A bound from hypervirial identities for a quadratic-plus-quartic potential on the line

(a) A particle on the line has H = −d²/dx² + V with V = x⁴/4 − x²/4 (ħ²/2m = 1). E₀ is its lowest energy. Bound E₀ from below using only the relations between the moments of an eigenstate.
(b) As in (a), with V = 9x⁴ − x²/4.

Bounds are rounded outwards (lower ones down, upper ones up). Gaps and percentages come from the rounded numbers as printed.

(a) The ground state has no node, so work among even states. By symmetry all formulas are written for x > 0.

In an eigenstate the commutator of H with xⁿ⁺¹ d/dx averages to zero. Eliminating ψ′² by the equation of motion leaves E⟨xⁿ⟩ = ⟨xⁿV + xⁿ⁺¹V′/(2n + 2)⟩ − (n(n − 1)/4)⟨xⁿ⁻²⟩. A combination of these reads E⟨w⟩ = ⟨wU⟩, and if its weight w(x) is positive then E ≥ inf U.

Here
  n = 0: E = ⟨3x⁴/4 − x²/2⟩
  n = 2: E⟨x²⟩ = ⟨5x⁶/12 − x⁴/3 − 1/2⟩
  n = 4: E⟨x⁴⟩ = ⟨7x⁸/20 − 3x⁶/10 − 3x²⟩
The weight w = x⁴ − 5x² + 7 = (x² − 5/2)² + 3/4 gives wU = 7x⁸/20 − 143x⁶/60 + 83x⁴/12 − 13x²/2 + 5/2, and
  (x⁴ − 5x² + 7)(U − 1/10) = 7x⁸/20 − 143x⁶/60 + 409x⁴/60 − 6x² + 9/5 = (x² − 2/3)²[(7/20)(x² − 115/42)² + 7187/5040] + x⁴/18 + 34x²/135 ≥ 0
so E₀ ≥ 1/10 = 0.1.

Add
  n = 6: E⟨x⁶⟩ = ⟨9x¹⁰/28 − 2x⁸/7 − 15x⁴/2⟩
The weight w = x⁶ + x⁴ − 22x² + 34 = x²(x² − 2)² + 5(x² − 13/5)² + 1/5 gives wU = 9x¹⁰/28 + 9x⁸/140 − 142x⁶/15 + 76x⁴/3 − 20x² + 11, and
  (x⁶ + x⁴ − 22x² + 34)(U − 6/25) = 9x¹⁰/28 + 9x⁸/140 − 728x⁶/75 + 1882x⁴/75 − 368x²/25 + 71/25 = (x² − 2/5)²[(9/28)x²(x² − 5/2)² + (27/14)(x² − 3)² + 517x²/8400 + 21/250] + 1412x²/1875 + 1081/21875 ≥ 0
so E₀ ≥ 6/25 = 0.24.

Upper bound. The mean energy of any trial state is at least E₀. The state ψ = e^(−ax²/2) has ⟨xⁿ⁺²⟩/⟨xⁿ⟩ = (n + 1)/(2a), and kinetic energy a/2. So ⟨H⟩ = a/2 + 3/(16a²) − 1/(8a), which has a minimum near a = 0.817, and a = 3/4 gives E₀ ≤ 3/8 + 1/3 − 1/6 = 13/24 < 0.5417.

A more flexible state does better. Take ψ = (1 + 3x²/8)φ with φ = e^(−5x²/8), so that ψ′/φ = −15x³/32 − x/2. Averaging over the normalized φ², ⟨xⁿ⁺²⟩/⟨xⁿ⟩ = 2(n + 1)/5, so ⟨x²⟩ = 2/5, ⟨x⁴⟩ = 12/25, ⟨x⁶⟩ = 24/25 and ⟨x⁸⟩ = 336/125. Then
  norm = ⟨9x⁴/64 + 3x²/4 + 1⟩ = 27/400 + 3/10 + 1 = 547/400
  kinetic = ⟨225x⁶/1024 + 15x⁴/32 + x²/4⟩ = 27/128 + 9/40 + 1/10 = 343/640
  potential = ⟨9x⁸/256 + 39x⁶/256 + x⁴/16 − x²/4⟩ = 189/2000 + 117/800 + 3/100 − 1/10 = 683/4000
and E₀ ≤ (343/640 + 683/4000)/(547/400) = 11307/21880 < 0.5168.

So 0.2400 ≤ E₀ ≤ 0.5168, a gap of 48% of the zero-point energy (0.577). Numerically (uncertified) E₀ ≈ 0.51478. On the same scale the lower bounds 0.1000 and 0.2400 miss it by 72% and 48%, and the upper bounds 0.5417 and 0.5168 by 4.7% and 0.35%.

(b) Here
  n = 0: E = ⟨27x⁴ − x²/2⟩
  n = 2: E⟨x²⟩ = ⟨15x⁶ − x⁴/3 − 1/2⟩
  n = 4: E⟨x⁴⟩ = ⟨63x⁸/5 − 3x⁶/10 − 3x²⟩
The weight w = x⁴ − 21x²/16 + 7/16 = (x² − 21/32)² + 7/1024 gives wU = 63x⁸/5 − 1599x⁶/80 + 49x⁴/4 − 103x²/32 + 21/32, and
  (16x⁴ − 21x² + 7)(U − 11/8) = 1008x⁸/5 − 1599x⁶/5 + 174x⁴ − 181x²/8 + 7/8 = (x² − 1/12)²[(1008/5)(x² − 3/4)² + 81x²/5 + 23/2] + 43x²/240 + 11/1440 ≥ 0
so E₀ ≥ 11/8 = 1.375.

Upper bound. The state ψ = e^(−ax²/2) has ⟨xⁿ⁺²⟩/⟨xⁿ⟩ = (n + 1)/(2a), and kinetic energy a/2. So ⟨H⟩ = a/2 + 27/(4a²) − 1/(8a), which has a minimum near a = 2.97, and a = 3 gives E₀ ≤ 3/2 + 3/4 − 1/24 = 53/24 < 2.209.

A more flexible state does better. Take ψ = (1 + 5x²/3)φ with φ = e^(−5x²/2), so that ψ′/φ = −25x³/3 − 5x/3. Averaging over the normalized φ², ⟨xⁿ⁺²⟩/⟨xⁿ⟩ = (n + 1)/10, so ⟨x²⟩ = 1/10, ⟨x⁴⟩ = 3/100, ⟨x⁶⟩ = 3/200 and ⟨x⁸⟩ = 21/2000. Then
  norm = ⟨25x⁴/9 + 10x²/3 + 1⟩ = 1/12 + 1/3 + 1 = 17/12
  kinetic = ⟨625x⁶/9 + 250x⁴/9 + 25x²/9⟩ = 25/24 + 5/6 + 5/18 = 155/72
  potential = ⟨25x⁸ + 1055x⁶/36 + 49x⁴/6 − x²/4⟩ = 21/80 + 211/480 + 49/200 − 1/40 = 2213/2400
and E₀ ≤ (155/72 + 2213/2400)/(17/12) = 22139/10200 < 2.171.

So 1.375 ≤ E₀ ≤ 2.171, a gap of 37% of the zero-point energy (2.16). Numerically (uncertified) E₀ ≈ 2.1619. On the same scale the lower bound misses it by 36%, and the upper bounds 2.209 and 2.171 by 2.2% and 0.42%.